Slowest relaxation of a stirred mixture of 4 species

N particles react by
2A ⇌ 2B, k = 2 forward, 18 back
2B ⇌ 2C, k = 18 forward, 2 back
B + C ⇌ B + D, k = 2 forward, 3 back
B + C ⇌ 2C, k = 3 forward, 1 back
B + D ⇌ 2D, k = 6 forward, 3 back
at rates k·nn′/N, or k·n(n − 1)/N for like reactants. Bound the master equation's least nonzero decay rate Δ, over all compositions, as N → ∞.

All bounds are rounded outwards (lower ones down, upper ones up). The percentage width comes from the printed bounds.

Write dp/dt = −Hp/N. Detailed balance holds at A:B:C:D = 3:1:3:2, so H is similar to a sum of positive terms hᵢⱼ, one for each pair of particles. Two particles: H = [[4,−36,0,0,0,0], [−4,72,0,0,−4,0], [0,0,5,−3,−2,0], [0,0,−2,9,0,−6], [0,−36,−3,0,6,0], [0,0,0,−6,0,6]] on AA,BB,BC,BD,CC,DD; and H = 0 on any other pair. So a pair term has norm at most 76.057.

Upper bounds. The fractions obey a′ = −4a² + 36b², b′ = 4a² − 72b² − 3bc − 6bd + 5c² + 3d², c′ = 36b² + bc + 3bd − 5c², d′ = 2bc + 3bd − 3d². Near an equilibrium, linear observables are eigenfunctions up to an error of order 1/√N, so each nonzero eigenvalue x of the linearized dynamics is at least Δ. Its matrix is minus the Jacobian. For example, by composition A:B:C:D,
3:1:3:2 has [[24,−72,0,0], [−24,165,−27,−6], [0,−81,29,−3], [0,−12,−2,9]]/9, x(27x³ − 681x² + 2470x − 2040) = 0, so Δ ≤ 1.211.

Lower bounds. H² sums products of pair terms that coincide (≥ 0), share one particle (T) or are disjoint (R ≥ 0). If T + tR ≥ κH for n particles and some fixed t, averaging over the n-subsets of N particles gives T + tR(n − 3)/(N − 3) ≥ κH(N − 2)/(n − 2). For large N the left side is at most H², so Δ ≥ κ/(n − 2). For n = 3, κ is the least generalized eigenvalue away from the zero mode. On the classes of connected states on which H acts:
AAA,ABB,ABC,ABD,ACC,ADD: H = [[12,−36,0,0,0,0], [−12,72,0,0,−4,0], [0,0,5,−3,−2,0], [0,0,−2,9,0,−6], [0,−36,−3,0,6,0], [0,0,0,−6,0,6]], T = [[96,−288,0,0,0,0], [−96,288,0,0,0,0], [0,0,0,0,0,0], [0,0,0,0,0,0], [0,0,0,0,0,0], [0,0,0,0,0,0]], κ⁴(κ − 8) = 0, κ = 0
the 13 states connected to AAB: κ = −21.23
That proves nothing.

Lower bounds on Δ as n grows. Knabe's version uses only the n-particle gap ε and the pair term's norm, and the other columns are κ/(n − 2):
n | largest matrix | gap ε of H ≥ | Knabe (ε − 76.057)/(n − 2) | t = 0 | t = 1 | t = 100 | seconds
3 | 13 | 1.006 | none | fails (≈ −21) | fails (≈ −21) | fails (≈ −21) | 0.01
4 | 22 | 1.447 | none | fails (≈ −12) | fails (≈ −11) | fails (≈ −9.4) | 0.02
5 | 34 | 2.664 | none | fails (≈ −7.2) | fails (≈ −6.3) | fails (≈ −1.1) | 0.02
7 | 70 | 4.743 | none | fails (≈ −4.0) | fails (≈ −2.1) | 1.129 | 0.04
10 | 161 | 8.095 | none | fails (≈ −2.0) | 0.158 | 1.172 | 0.2
15 | 444 | 14.04 | none | fails (≈ −0.50) | 0.571 | 1.189 | 2

So 1.189 ≤ Δ ≤ 1.211, a width of 1.8% of the upper bound. A worst state (uncertified) at n = 15, t = 100 has mean composition 32:11:31:26%, against 33:11:33:22% (100% in all before rounding) for the best equilibrium above.